How much do the electrons of Yb²¹⁺ repel?

Yb²¹⁺ (indium-like ytterbium) has 49 electrons and a fixed nucleus, with H = Σᵢ(−½∇ᵢ² − 70/rᵢ) + W (continuum, nonrelativistic, atomic units), where W sums 1/rᵢⱼ over 1176 pairs. Bound ⟨W⟩ and ⟨Σ1/rᵢ⟩ in an exact ground state, of energy E.

Bounds are rounded outwards (lower ones down, upper ones up). The gap and percentages come from the printed numbers.

The Hartree–Fock determinant [Kr] 4d¹⁰ 4f³ ⁴I° gives E ≤ −13221. So for any number t, a lower bound L on H + tW gives, in the ground state, t⟨W⟩ ≥ L − E ≥ L + 13221. Smearing the 49 electrons to Gaussians of width s lowers their repulsion, and their difference from a screening charge (charges q shaped like exp(−r²/a²)) has a positive Coulomb energy. Dropping that square gives Onsager's inequality W ≥ Σᵢu(rᵢ) − D, with u(r) = maxₛ[Σq erf(r/√(a² + s²))/r − 1/(√(2π)s)] and D = ΣΣqq′/√(π(a² + a′²)). That leaves independent electrons, whose lowest levels we add up. At t = 0, (q, a) = (1.7, 0.021), (5.6, 0.06), (15.8, 0.15), (25.7, 0.42) gives D ≤ 4069.19 (the unrounded sum of self-energies near 54.9, 209, 664, 627 and cross terms near 169, 200, 117, 618, 383, 1027). At a few radii, with one term for each Gaussian and the smeared electron's self-energy last, adding the terms as rounded:

r | best s | u(r) | screened charge 70 − ru
0.01 | 0.015 | 71 + 101 + 118 + 69 − 27 = 332 | 66.7
0.02 | 0.017 | 60 + 98 + 117 + 69 − 23 = 321 | 63.6
0.05 | 0.026 | 32.8 + 80.7 + 113.0 + 68.6 − 15.3 = 279.8 | 56.0
0.1 | 0.040 | 17.0 + 53.2 + 100.8 + 67.5 − 10.0 = 228.5 | 47.2
0.2 | 0.068 | 8.5 + 27.9 + 72.2 + 63.5 − 5.9 = 166.2 | 36.8
0.5 | 0.16 | 3.40 + 11.20 + 31.56 + 45.46 − 2.49 = 89.13 | 25.4
1 | 0.37 | 1.70 + 5.60 + 15.79 + 25.40 − 1.08 = 47.41 | 22.6

Lower bounds on the filled levels of −½∇² − 70/r + u are 1s² −2132.23, 2s² −369.56, 2p⁶ −355.79, 3s² −102.33, 3p⁶ −95.79, 3d¹⁰ −83.24, 4s² −37.28, 4p⁶ −34.48, 4d¹⁰ −29.31, 4f³ −22.64, so E ≥ −9392.58 − 4069.19 ≥ −13462. That gap, 241 or 1.8% of the upper bound's size, gets divided by t, so t can't be small, while a large t distorts the atom.

The ground state's kinetic energy is |E| (virial theorem), so rescaling it gives the sharper 2|E| − t⟨W⟩ ≤ 2√(|E||L|). As |E| − √(|E||L|) grows with |E| here, 13221 may stand for |E|. The table shows both versions.

t | L | ⟨W⟩, plain | ⟨W⟩, rescaled
−1 | −17916 | ≤ 4695 | ≤ 4339
−0.95 | −17662 | ≤ 4675 | ≤ 4337
−0.7 | −16438 | ≤ 4596 | ≤ 4346
−0.5 | −15518 | ≤ 4594 | ≤ 4411
−0.3 | −14654 | ≤ 4777 | ≤ 4654
−0.2 | −14242 | ≤ 5105 | ≤ 5011
−0.1 | −13845 | ≤ 6240 | ≤ 6169
0.1 | −13095 | ≥ 1260 | ≥ 1263
0.2 | −12744 | ≥ 2385 | ≥ 2406
0.3 | −12414 | ≥ 2690 | ≥ 2732
0.5 | −11802 | ≥ 2838 | ≥ 2918
0.7 | −11276 | ≥ 2778 | ≥ 2889
1 | −10658 | ≥ 2563 | ≥ 2700

At t = −0.95, with u and D multiplied by 0.05, (q, a) = (1.8, 0.021), (6.2, 0.059), (16.5, 0.13), (24.8, 0.29) gives 0.05D ≤ 273.98 (the unrounded sum of self-energies near 3.08, 13.0, 41.8, 42.3 and cross terms near 10.1, 12.7, 8.66, 40.4, 29.3, 72.6) and, per electron, the lower bounds 1s² −2430.82, 2s² −597.74, 2p⁶ −596.87, 3s² −261.87, 3p⁶ −261.38, 3d¹⁰ −260.48, 4s² −145.97, 4p⁶ −145.70, 4d¹⁰ −145.22, 4f³ −144.61, so H + tW ≥ −17387.33 − 273.98 ≥ −17662. Hence ⟨W⟩ ≤ 2(13221 − √(13221 × 17662))/(−0.95) ≤ 4337.

At t = 0.5, with u and D multiplied by 1.5, (q, a) = (2, 0.023), (6.8, 0.07), (18.2, 0.2), (20, 0.71) gives 1.5D ≤ 4687.79 (the unrounded sum of self-energies near 104, 395, 991, 337 and cross terms near 312, 306, 95.3, 989, 323, 835) and, per electron, the lower bounds 1s² −2031.55, 2s² −297.70, 2p⁶ −279.29, 3s² −55.53, 3p⁶ −47.71, 3d¹⁰ −32.76, 4s² −7.66, 4p⁶ −5.06, 4d¹⁰ −0.79, 5s² −0.34, 5p −0.14, so H + tW ≥ −7113.56 − 4687.79 ≥ −11802. Hence ⟨W⟩ ≥ 2(13221 − √(13221 × 11802))/0.5 ≥ 2918.

So 2918 ≤ ⟨W⟩ ≤ 4337, around the determinant's 3917. The width is 36% of that value and 5.9 times the energy gap, and rescaling removed 19% of the plain interval. The virial theorem also gives 70⟨Σ1/rᵢ⟩ = ⟨W⟩ + 2|E|, so ⟨Σ1/rᵢ⟩ is between (2918 + 26442)/70 ≥ 419 and (4337 + 26924)/70 ≤ 447. The determinant has 2 × 69.5 + 2 × 16.3 + 6 × 16.3 + 2 × 6.2 + 6 × 6.2 + 10 × 6.1 + 2 × 2.8 + 6 × 2.7 + 10 × 2.6 + 3 × 2.3 ≈ 435, subshell by subshell. The ratio of repulsion to nuclear attraction, ⟨W⟩/(⟨W⟩ + 2|E|), lies between 0.097 and 0.141.